Temple's bound with a proved gap for a 12-site piece of the triangular lattice in the Hubbard model

The sites, with one orbital each, lie on a triangular grid:

   1       2
 3   4   5   6   7
   8       9
    10  11  12

The 17 nearest-neighbour bonds are 3–4–5–6–7, 10–11–12, 1–3, 1–4, 2–5, 2–6, 3–8, 4–8, 5–9, 6–9, 8–10, 9–11 and 9–12. The Hamiltonian is H = −t Σ hᵢⱼ + U Σ nᵢ↑nᵢ↓, where hᵢⱼ = Σσ (c†ᵢσ cⱼσ + h.c.) hops along a bond. Here t = 1 and U = 4, so energies are in units of t.

With five electrons and total spin 1/2, this finite lattice model has 8,580 multiplets, with energies E₀ ≤ E₁ ≤ …. We bound E₀ from both sides, using only products of the Hamiltonian with vectors.

Bounds are rounded outwards: lower ones (including Temple's ρ) down, and upper ones (the mean energies) up. Differences and percentages come from the printed numbers.

Temple's inequality says that a state with mean energy m and variance σ² gives E₀ ≥ m − σ²/(ρ − m), provided that m < ρ ≤ E₁. It follows from ⟨(H − E₀)(H − ρ)⟩ ≥ 0. A Ritz value for E₁ is an upper bound, so it can't serve as ρ. But the repulsion is positive, so no level Eⱼ falls as U grows, and at U = 0 all are known. The one-electron levels are −3.1664, −2.5158, −1.8314, −0.7390, −0.3492, 0.2866, 0.5333, 0.8218, 1.2645, 1.6466, 1.8328 and 2.2162. Listing their occupations from the lowest up, the free doublets begin:

level | occupations | energy
E₀ | 221 | −13.1958
E₁ | 212 | −12.5114
E₂ | 2201 | −12.1034
E₃ | 122 | −11.8608
E₄ | 22001 | −11.7136
E₅–E₆ | 2111 | −11.4190
E₇ | 220001 | −11.0778

The free E₁ gives ρ = −12.512, but at U = 4 the best trial state has m = −11.6981483, which is above it. So start from E₇ ≥ −11.078 and raise U in steps, with the start and the steps planned from the numerical low spectrum up to the final U. Eⱼ ≥ x means that at most j levels lie below x, so finding i of them in a window under x leaves at most j − i below the window, there and at all larger U. Residuals verify each value to 10⁻⁴ (0.3 s in all, without the planning).

U | known | eigenvalues found below that | conclusion
0.6 | E₇ ≥ −11.078 | −11.1042, −11.1481 | E₅ ≥ −11.149
1.2 | E₅ ≥ −11.149 | −11.1665 | E₄ ≥ −11.167
1.5 | E₄ ≥ −11.167 | −11.1788 | E₃ ≥ −11.179
2 | E₃ ≥ −11.179 | −11.2093 | E₂ ≥ −11.210
3.2 | E₂ ≥ −11.210 | −11.2332 | E₁ ≥ −11.234

So ρ = −11.234 is valid at U = 4, whereas such a chain from E₄ or E₅ is estimated to end near −11.75 or −11.62. The trial states are Lanczos vectors grown from the free ground doublet, which has Σ⟨nᵢ↑nᵢ↓⟩ = 0.0270 + 0.0200 + 0.0781 + 0.0982 + 0.0649 + 0.0793 + 0.0016 + 0.0491 + 0.0794 + 0.0055 + 0.0324 + 0.0191 = 0.5546, and so m ≈ −13.1958 + 4×0.5546. The tridiagonal matrix begins with −10.98, −1.92, 2.85, −0.81, 0.06 on its diagonal and 2.50, 3.14, 6.77, 4.21 beside it. Lehmann's bound is Temple's for the vector of the same Krylov space that makes it highest. Widths are shares of the 0.721 that m gains in all.

Lanczos steps | m ≥ E₀ | σ² | ρ − m | Temple | width | Lehmann | width
0 | −10.977 | 6.27 | −0.257 | no bound | – | no bound | –
1 | −11.623 | 0.615 | 0.389 | −13.21 | 220% | −13.09 | 203%
2 | −11.668 | 0.151 | 0.434 | −12.02 | 49% | −11.95 | 39%
3 | −11.688 | 0.0469 | 0.454 | −11.80 | 16% | −11.762 | 10%
4 | −11.6935 | 0.0183 | 0.4595 | −11.734 | 5.6% | −11.719 | 3.5%
6 | −11.6965 | 0.00527 | 0.4625 | −11.708 | 1.6% | −11.7016 | 0.71%
8 | −11.697627 | 0.00203 | 0.463627 | −11.7021 | 0.62% | −11.6992 | 0.22%
10 | −11.69797 | 0.000612 | 0.46397 | −11.6993 | 0.18% | −11.69842 | 0.062%
12 | −11.69809 | 0.000195 | 0.46409 | −11.69852 | 0.060% | −11.69824 | 0.021%
15 | −11.6981408 | 0.0000324 | 0.4641408 | −11.698211 | 0.0097% | −11.698165 | 0.0034%
20 | −11.6981483 | 0.00000087 | 0.4641483 | −11.698151 | 0.00037% | −11.698150 | 0.00024%

Taking E₀ ≈ −11.6981483, after two steps the upper bound is off by 0.030 and Temple's by 0.32. The inequality allows the admixed states to sit at ρ, 0.464 above E₀, while their typical excitation energy σ²/(m − E₀) is 0.151/0.030 ≈ 5.0. The numerical E₁ ≈ −11.036 in place of ρ would narrow Temple's last bracket by a factor of 1.43. Temple's last bound is −11.698151, and Lehmann's best gives −11.698150 ≤ E₀ ≤ −11.6981483. This doublet is nondegenerate, with the next at least 0.4641483 higher.